Inner projections for two electrons on a sphere around a magnetic monopole

Two electrons on a sphere that is pierced evenly by two flux quanta have H = ½(π₁² + π₂²) + V, with V = 1/r along the chord r, for unit radius. For a radius of 1 bohr the energy is E hartree. The π are kinetic momenta, every Landau level is kept, and there is no Zeeman term. E is the lowest level with total angular momentum 0, whose states are spatially symmetric.

Bounds are rounded outwards (lower ones down, upper ones up). Gaps come from the printed numbers.

Write the state as f(r) times the free state in the lowest Landau level. On f, H = 1 + K + V, and means ⟨…⟩ have the weight r⁵ on [0, 2]. Here Krᵏ = ¼k(k + 6) rᵏ − k(k + 4) rᵏ⁻², so Kr = −5/r + (7/4)r and Kr² = −12 + 4r². Its levels are 0, 4, 10, … ⟨Krᵏ⟩ = 0 and ⟨r⟩ = 12/7 give ⟨r⁻¹⟩ = 3/5, ⟨r²⟩ = 3, ⟨r³⟩ = 16/3, ⟨r⁴⟩ = 48/5 and ⟨r⁵⟩ = 192/11.

Schwarz's inequality gives V ≥ |g⟩⟨g|/⟨g²/V⟩ for any g. Choosing g = (K − ε)f makes this weaker repulsion solvable: it lifts as many of K's levels above ε as the quadratic form G = ⟨fg⟩ + ⟨g²/V⟩ has negative directions. Try f = 1 + (1/5)r, with Kf = −1/r + (7/20)r and 1/V = r:
⟨f²⟩ = ⟨1 + (2/5)r + (1/25)r²⟩ = 1 + 24/35 + 3/25 = 316/175
⟨f Kf⟩ = ⟨−1/r − 1/5 + (7/20)r + (7/100)r²⟩ = −3/5 − 1/5 + 3/5 + 21/100 = 1/100
⟨rf²⟩ = ⟨r + (2/5)r² + (1/25)r³⟩ = 12/7 + 6/5 + 16/75 = 1642/525
⟨rf Kf⟩ = ⟨−1 − (1/5)r + (7/20)r² + (7/100)r³⟩ = −1 − 12/35 + 21/20 + 28/75 = 169/2100
⟨r(Kf)²⟩ = ⟨1/r − (7/10)r + (49/400)r³⟩ = 3/5 − 6/5 + 49/75 = 4/75.
So G ≈ 0.063333 − 1.9667ε + 3.1276ε², negative from 0.034 to 0.595. Hence E − 1 ≥ 0.594. This f has the exact cusp, so (K + V)f = 1/5 + (7/20)r, with mean 0.59731 and variance 0.00180. Temple's bound with the free level 4 is 0.596.

At ε = 0.596, one level must be lifted:
f = 1 + 0.18r − 0.013r²
g = −0.9/r − 0.44 + 0.20772r − 0.044252r²
⟨fg⟩ ≈ ⟨−0.9/r − 0.602 + 0.14022r − 0.0011424r² − 0.010666r³ + 0.00057528r⁴⟩ ≈ −0.95641
⟨g²/V⟩ ≈ ⟨0.81/r + 0.792 − 0.1803r − 0.10314r² + 0.082089r³ − 0.018384r⁴ + 0.0019582r⁵⟩ ≈ 0.95500.
G ≈ −0.00141 < 0, so E − 1 ≥ 0.596. Bazley's projection on 1, 2, 4, 8 and 16 of K's eigenfunctions gives 0.583, 0.5952, 0.59674, 0.5968729 and 0.59687994.

Building f from the first n of 1, r, r², …, with Rayleigh–Ritz in the same, encloses E − 1. Gaps are relative to V's shift of this level, about 0.597.
n | lower | upper | gap | time
2 | 0.59678 | 0.59689 | 0.018% | 8 ms
3 | 0.5968787 | 0.5968804 | 0.00028% | 9 ms
4 | 0.596880225 | 0.596880257 | 5.4×10⁻⁶% | 10 ms
So 1.596880225 ≤ E ≤ 1.596880257.